Magnetization curves of an Ising model on the hexagonal diamond lattice, with J₁, J₁′, J₂ and J₂′

The infinite hexagonal diamond lattice has sites (1,0,−1), (0,0,0), (0,0,3), (1,0,4), repeated with periods (1,1,0), (−1,2,0) and (0,0,8), with metric R² = 8x² + 8xy + 8y² + z². Each site has a spin σ = ±1, and H = Σ J σᵢσⱼ, counting each pair once, with couplings labelled by symmetry class.

class | R² | example | pairs per site
1 | 9 | (1,0,−1) to (0,0,0), Δz = ±1 | 3/2
1′ | 9 | (0,0,0) to (0,0,3), Δz = ±3 | 1/2
2 | 24 | (0,0,0) to (1,1,0), Δz = 0 | 3
2′ | 24 | (0,0,0) to (1,0,4), Δz = ±4 | 3

Bound the least energy per site E₀ at each magnetization M from 0 to 1, for (J₁, J₁′, J₂, J₂′) = (5, 1, −3, 2), (−5, 2, 2, 3) and (4, 1, 1, 1).

With spatial averages M = ⟨σ⟩ and C = ⟨σᵢσⱼ⟩, the energy per site is E = (3/2)J₁C₁ + (1/2)J₁′C₁′ + 3J₂C₂ + 3J₂′C₂′. An inequality that holds in every state of a small cluster can be averaged over all the cluster's symmetry images. That makes it a linear constraint on these moments in any configuration, periodic or not. Below, a, b, c, … are the values on a cluster's sites, in order, and brackets give the classes of their pairs. Coexisting domains of two structures attain the chord between their points (M, E). Kanamori's method proves a chord to be E₀ by writing E minus the chord as a sum of nonnegative terms.

For (5, 1, −3, 2), E = (15/2)C₁ + (1/2)C₁′ − 9C₂ + 6C₂′. A search of periodic cells suggests these structures, with moments (M, C₁, C₁′, C₂, C₂′):
I: σ = −1 only where x − y ≡ 1 mod 3 (4-site cell); (0, −1, 1, 1, −1); E = −22
II: σ = −1 only where z ≡ 0, 1 mod 6 (12-site cell); (1/3, −1/3, −1/3, 1, −1/3); E = −41/3
III: σ = +1 everywhere; (1, 1, 1, 1, 1); E = 5

On the pair a (0,0,0), b (1,0,4) [in class 2′], L₁ = ⟨(1−a)(1−b)⟩ = 1 − 2M + C₂′ ≥ 0.
On (1,0,−1), (0,0,0) [in class 1], L₂ = ⟨(1−a)(1−b)⟩ = 1 − 2M + C₁ ≥ 0.
On the triangle a (1,0,−1), b (0,0,0), c (0,0,3) [ab in class 1; bc in 1′; ac in 2′], ⟨(a+b+c)²⟩ = 3 + 2C₁ + 2C₁′ + 2C₂′ ≥ 1, as the sum is odd, so L₃ = 1 + C₁ + C₁′ + C₂′ ≥ 0.
Chord I–II is exact, as E − (25M − 22) = (11/2)L₁ + 7L₂ + (1/2)L₃ + 9(1 − C₂) ≥ 0.
On (0,0,0), (0,0,3) [in class 1′], L₄ = ⟨(1−a)(1−b)⟩ = 1 − 2M + C₁′ ≥ 0.
Chord II–III is exact, as E − (28M − 23) = 6L₁ + (15/2)L₂ + (1/2)L₄ + 9(1 − C₂) ≥ 0.

So in a field, with energy E − hM, M = 0 for 0 < h < 25, M = 1/3 for 25 < h < 28 and M = 1 for h > 28. A linear program at fixed M also bounds E₀, starting from the range that the one-site moment leaves each term alone (Fréchet's inequalities). The table gives its bound at the M of I and II as larger clusters are admitted, and the worst gap there, relative to the 22 by which I beats a random arrangement with the same M, which has E = 0.

M | 0 | 1/3 | gap
each term alone (Fréchet) | −23 | −41/3 | 4.5%
plus L on ≤ 3 sites | −22 | −41/3 | 0

For (−5, 2, 2, 3), E = −(15/2)C₁ + C₁′ + 6C₂ + 9C₂′. The candidates are:
IV: σ = −1 only where 2x − 2y + 3z ≡ 0, 5 mod 6 (4-site cell); (0, 1, −1, 1, −1); E = −23/2
V: σ = −1 only where 4x + 4y + 3z ≡ 0, 1, 4, 21 mod 24 (24-site cell); (1/3, 5/9, −1/3, 1/9, −1/3); E = −41/6
III: M = 1, E = 17/2

On (1,0,−1), (0,0,0), (1,1,0) [ab, ac in 1; bc in 2], (b+c−a)² ≥ 1 gives L₅ = 1 − 2C₁ + C₂ ≥ 0.
On the centred tetrahedron a (1,0,−4), b (1,0,−1), c (2,−1,0), d (0,0,0), e (1,1,0) [bc, bd, be in 1; ab in 1′; cd, ce, de in 2; ac, ad, ae in 2′], ⟨(a−b+c+d+e)²⟩ = 5 − 6C₁ − 2C₁′ + 6C₂ + 6C₂′ ≥ 1, so L₆ = 2 − 3C₁ − C₁′ + 3C₂ + 3C₂′ ≥ 0.
Chord IV–V is exact, as E − (14M − 23/2) = (9/2)L₁ + (5/2)L₄ + (3/2)L₅ + (3/2)L₆ ≥ 0.
On the tetrahedron a (1,0,−1), b (2,−1,0), c (0,0,0), d (1,1,0) [ab, ac, ad in 1; bc, bd, cd in 2], ⟨(b+c+d−a−1)²⟩ = 5 − 4M − 6C₁ + 6C₂ ≥ 1, so L₇ = 2 − 2M − 3C₁ + 3C₂ ≥ 0.
Chord V–III is exact, as E − (23M − 29/2) = 9L₁ + L₄ + (3/2)L₅ + (3/2)L₇ ≥ 0.
So M = 0 for 0 < h < 14, M = 1/3 for 14 < h < 23 and M = 1 for h > 23. At M = 0 the linear program's bound, with Fréchet's inequalities always kept, drops from −23/2 to −83/6 without L₆. No other single L matters there.

For (4, 1, 1, 1), E = 6C₁ + (1/2)C₁′ + 3C₂ + 3C₂′. The candidates are:
I: M = 0, E = −11/2
VI: σ = −1 only at (−2,−3,−1), (4,−3,−1), (5,−2,−1), (−3,−1,−1), (0,2,−1), (−2,3,−1), (−1,4,−1), (5,4,−1), (−3,5,−1), (3,5,−1), (0,−3,0), (1,−2,0), (−1,−1,0), (2,−1,0), (0,0,0), (3,0,0), (−2,1,0), (4,1,0), (2,2,0), (5,2,0), (3,3,0), (1,4,0), (0,−3,3), (1,−2,3), (−1,−1,3), (2,−1,3), (0,0,3), (3,0,3), (−2,1,3), (4,1,3), (2,2,3), (5,2,3), (3,3,3), (1,4,3), (−2,−3,4), (4,−3,4), (5,−2,4), (−3,−1,4), (0,2,4), (−2,3,4), (−1,4,4), (5,4,4), (−3,5,4), (3,5,4), with periods (0,0,8), (9,0,0), (0,9,0) (108-site cell); (5/27, −17/27, 1, 1/3, −17/27); E = −25/6
VII: σ = −1 only at (7,0,−1), (−4,1,−1), (8,1,−1), (0,2,−1), (1,6,−1), (0,8,−1), (2,−1,0), (0,0,0), (3,0,0), (4,1,0), (2,2,0), (1,4,0), (2,−1,3), (0,0,3), (3,0,3), (4,1,3), (2,2,3), (1,4,3), (7,0,4), (−4,1,4), (8,1,4), (0,2,4), (1,6,4), (0,8,4), with periods (0,0,8), (3,3,0), (−6,9,0) (60-site cell); (1/5, −3/5, 1, 13/45, −3/5); E = −121/30
VIII: σ = −1 only where 2x − 5y ≡ 0, 3, 11, 14, 15, 23 mod 24 (32-site cell); (1/4, −1/2, 1, 1/6, −1/2); E = −7/2
IX: σ = −1 only at (0,2,−1), (0,0,0), (0,0,3), (0,2,4), with periods (0,0,8), (2,2,0), (−2,4,0) (16-site cell); (1/2, 0, 1, 0, 0); E = 1/2
X: σ = −1 only where 2x + z ≡ 0 mod 5 (20-site cell); (3/5, 1/5, 1/5, 1/5, 1/5); E = 5/2
III: M = 1, E = 25/2

On the sites of L₅, (a+b+c)² ≥ 1 gives L₈ = 1 + 2C₁ + C₂ ≥ 0.
On the tetrahedron a (0,−1,−1), b (1,0,−1), c (0,0,0), d (0,0,3) [ac, bc in 1; cd in 1′; ab in 2; ad, bd in 2′], ⟨(a+b+c+d−1)²⟩ = 5 − 8M + 4C₁ + 2C₁′ + 2C₂ + 4C₂′ ≥ 1, so L₉ = 2 − 4M + 2C₁ + C₁′ + C₂ + 2C₂′ ≥ 0.
On a (2,−1,0), b (0,0,0), c (3,0,0), d (1,1,0), e (−1,2,0), f (2,2,0), g (0,3,0), k (1,0,4), l (2,1,4), m (0,2,4), add these lines, whose means follow the arrows:
  −(a + b + c + e + f + g) − 3(k + l + m) − 5d → −20M
  ab + ad + bd + cd + cf + de + df + dg + eg + kl + km + lm − (ac + be + fg) → 9C₂
  3(dk + dl + dm) + 2(ak + bk + cl + em + fl + gm) → 21C₂′
Over 2¹⁰ states the least sum is −14, so L₁₀ = 14 − 20M + 9C₂ + 21C₂′ ≥ 0.
Chord I–VI is not proved: E − ((36/5)M − 397/70) = (54/35)L₂ + (57/35)L₈ + (3/5)L₉ + (3/35)L₁₀ + (1/10)(1 − C₁′) ≥ 0 falls 6/35 short, at moments (1/7, −5/7, 1, 3/7, −5/7) for which no structure was found.
On a (1,0,−1), b (2,1,−1), c (0,2,−1), d (2,−1,0), e (0,0,0), f (3,0,0), g (1,1,0), k (−1,2,0), l (2,2,0), m (0,3,0), add:
  −(d + e + f + k + l + m) − 3(a + b + c) − 5g → −20M
  3(ag + bg + cg) + 2(ad + ae + bf + bl + ck + cm) → 21C₁
  ab + ac + bc + de + dg + eg + fg + fl + gk + gl + gm + km − (df + ek + lm) → 9C₂
Over 2¹⁰ states the least sum is −14, so L₁₁ = 14 − 20M + 21C₁ + 9C₂ ≥ 0.
Chord VI–VII is not proved: E − (9M − 83/14) = (19/14)L₂ + (4/7)L₈ + (1/2)L₉ + (2/21)L₁₀ + (5/42)L₁₁ ≥ 0 falls 2/21 short.
On a (1,0,−4), b (2,1,−4), c (0,2,−4), d (1,0,−1), e (2,1,−1), f (0,2,−1), g (2,−1,0), k (0,0,0), l (3,0,0), m (1,1,0), o (−1,2,0), p (2,2,0), r (0,3,0), add:
  −2(a + b + c + g + k + l + o + p + r) − 4(d + e + f) − 8m → −38M
  3(dm + em + fm) + 2(dg + dk + el + ep + fo + fr) → 21C₁
  ad + be + cf → 3C₁′
  de + df + ef + gk + gm + km + lm + lp + mo + mp + mr + or − (gl + ko + pr) → 9C₂
  ag + ak + am + bl + bm + bp + cm + co + cr → 9C₂′
Over 2¹³ states the least sum is −20, so L₁₂ = 20 − 38M + 21C₁ + 3C₁′ + 9C₂ + 9C₂′ ≥ 0.
Chord VII–VIII is exact, as E − ((32/3)M − 37/6) = (1/2)L₂ + (1/14)L₁₀ + (2/21)L₁₁ + (1/6)L₁₂ ≥ 0.
On the sites of L₆, ⟨(a+b+c+d+e−2)²⟩ = 9 − 20M + 6C₁ + 2C₁′ + 6C₂ + 6C₂′ ≥ 1, so L₁₃ = 4 − 10M + 3C₁ + C₁′ + 3C₂ + 3C₂′ ≥ 0.
Chord VIII–IX is exact, as E − (16M − 15/2) = 3L₂ + L₁₃ + (1/2)(1 − C₁′) ≥ 0.
On (0,0,0), (1,1,0) [in class 2], L₁₄ = ⟨(1−a)(1−b)⟩ = 1 − 2M + C₂ ≥ 0.
Chord IX–X is exact, as E − (20M − 19/2) = (3/2)L₁ + (9/2)L₂ + (1/2)L₁₃ + (3/2)L₁₄ ≥ 0.
Chord X–III is exact, as E − (25M − 25/2) = 3L₁ + 6L₂ + (1/2)L₄ + 3L₁₄ ≥ 0.
So M = 1/4 for 32/3 < h < 16, M = 1/2 for 16 < h < 20, M = 3/5 for 20 < h < 25 and M = 1 for h > 25. This leaves out the structures next to an unproved chord. At M = 0 the linear program's bound drops from −11/2 to −59/10 without L₈ and −50/9 without L₉. No other single L matters there.

The searches whose results were kept took 2 s.